A parabolic quantum dot with Dresselhaus coupling in a magnetic field

An electron in the continuum plane has H = ½π² + 4.5r² + 0.75(σ_xπ_x − σ_yπ_y) − 0.25σ_z, with π = p + 1.25(−y, x) for a field B = 2.5, Pauli matrices σ and ħ = m = e = 1. Enclose E, the lowest level with J = L_z − σ_z/2 = −3/2.

Bounds, including intermediate ones, are rounded outwards (lower ones down, upper ones up). Relative gaps and percentages come from the printed numbers.

The Fock–Darwin frequencies are Ω = √(9 + 1.5625) = 3.25 and Ω ± B/2 = 4.5 and 2. With n₊ and n₋ circular quanta, L_z = n₊ − n₋ and the energy is 3.25 + 4.5n₊ + 2n₋ − 0.25σ_z. The coupling raises n₊ while turning ↓ to ↑, with the squared element (0.75·4.5)²(n₊ + 1)/3.25 = (729/208)(n₊ + 1), and raises n₋ while turning ↑ to ↓, with (9/13)(n₋ + 1). The sector is a chain with energies aᵢ and bonds bᵢ from i to i + 1:
i | n₊, n₋, spin | aᵢ | bᵢ²
0 | 0, 1, ↑ | 5 | 18/13
1 | 0, 2, ↓ | 7.5 | 729/208
2 | 1, 2, ↑ | 11.5 | 27/13
3 | 1, 3, ↓ | 14 | 729/104
4 | 2, 3, ↑ | 18 | 36/13
5 | 2, 4, ↓ | 20.5 | 2187/208
6 | 3, 4, ↑ | 24.5 | 45/13
7 | 3, 5, ↓ | 27 | 729/52

Read as a gauge field, the coupling costs 0.5625, and the diamagnetic inequality gives H ≥ 3 − 0.5625 − 0.25 = 2.1875. Completing a square on each mode instead leaves 3.25 + 0.25 − 81/104 for ↓ and 3.25 − 0.25 − 9/26 for ↑, so H ≥ 69/26.

Cutting the chain gives upper bounds. For lower bounds, Cauchy–Schwarz trades each bond b of the tail for shifts −w and −b²/w of its two sites. If the tail then stays above ε, there are at most as many levels below ε as negative pivots dᵢ = aᵢ − ε − bᵢ²/dᵢ₊₁.

Keep 3 sites, with w alternating between 0.24 and 0.54 from b₂ on. Site 3 becomes 14 − 0.54 − (27/13)/0.24 ≥ 4.8061, and site 4 becomes 18 − 0.24 − (729/104)/0.54 ≥ 4.7792. Every two sites these rise by 3.6 and 0.0096. At ε = 4.4531:
  d₂ = 7.0469 − 0.24 ≈ 6.8069
  d₁ = 3.0469 − (729/208)/6.8069 ≈ 2.53201
  d₀ = 0.5469 − (18/13)/2.53201 ≈ 0.000056
With no negative pivots, E ≥ 4.4531. The plain cut at ε = 4.4563 has
  d₂ = 7.0437
  d₁ = 3.0437 − (729/208)/7.0437 ≈ 2.54612
  d₀ = 0.5437 − (18/13)/2.54612 ≈ −0.00011
With one negative pivot, E ≤ 4.4563.

Keep 6 sites, with w alternating between 0.54 and 0.16 from b₅ on. Site 6 becomes 24.5 − 0.16 − (2187/208)/0.54 ≥ 4.868846153, and site 7 becomes 27 − 0.54 − (45/13)/0.16 ≥ 4.825384615. Every two sites these rise by 0.0096 and 2.2. At ε = 4.453274832:
  d₅ = 16.046725168 − 0.54 ≈ 15.5067
  d₄ = 13.546725168 − (36/13)/15.5067 ≈ 13.36814
  d₃ = 9.546725168 − (729/104)/13.36814 ≈ 9.022373
  d₂ = 7.046725168 − (27/13)/9.022373 ≈ 6.81652818
  d₁ = 3.046725168 − (729/208)/6.81652818 ≈ 2.5325620046
  d₀ = 0.546725168 − (18/13)/2.5325620046 ≈ 0.0000000011
With no negative pivots, E ≥ 4.453274832. The plain cut at ε = 4.453274913 has
  d₅ = 16.046725087
  d₄ = 13.546725087 − (36/13)/16.046725 ≈ 13.3741521
  d₃ = 9.546725087 − (729/104)/13.3741521 ≈ 9.02260847
  d₂ = 7.046725087 − (27/13)/9.02260847 ≈ 6.816534108
  d₁ = 3.046725087 − (729/208)/6.816534108 ≈ 2.53256237076
  d₀ = 0.546725087 − (18/13)/2.53256237076 ≈ −0.00000000084
With one negative pivot, E ≤ 4.453274913.

In exact arithmetic, with gaps relative to the oscillator energy 3.25:
sites | first w | lower | upper | relative gap | seconds
1 | 0.56 | 4.43 | 5.01 | 0.18 | 0.04
2 | 0.54 | 4.448 | 4.534 | 0.026 | 0.04
3 | 0.24 | 4.4531 | 4.4563 | 9.8e-4 | 0.04
4 | 0.54 | 4.45326 | 4.45345 | 5.8e-5 | 0.04
5 | 0.18 | 4.4532748 | 4.4532772 | 7.4e-7 | 0.04
6 | 0.54 | 4.453274832 | 4.453274913 | 2.5e-8 | 0.04

The eigenstate's weights on sites 0 to 5 are about 0.8113, 0.1751, 0.0132, 3.4e-4, 1.3e-5 and 1.5e-7 (uncertified). They give ⟨σ_z⟩ ≈ 0.649. Second-order perturbation theory from site 0 gives 5 − (18/13)/2.5 ≈ 4.44615, which is below the best lower bound by 0.22% of 3.25.

The lowest level at six values of J:
J | without the coupling | lower | upper
3/2 | 8 | 6.66187 | 6.66188
1/2 | 3.5 | 2.74616 | 2.74617
−1/2 | 3 | 2.69592 | 2.69593
−3/2 | 5 | 4.45327 | 4.45328
−5/2 | 7 | 6.24504 | 6.24505
−7/2 | 9 | 8.05963 | 8.05964
Of these, J = −1/2 is the lowest. Any other J has n₊ ≥ 2 or n₋ ≥ 4, so its quanta carry at least 8. Completing squares with a share 0.3 of that energy absorbs the coupling, and leaves at least 3.25 + 0.7·8 + min(0.25 − (81/104)/0.3, −0.25 − (9/26)/0.3) ≥ 6.503, so J = −1/2 is the ground state.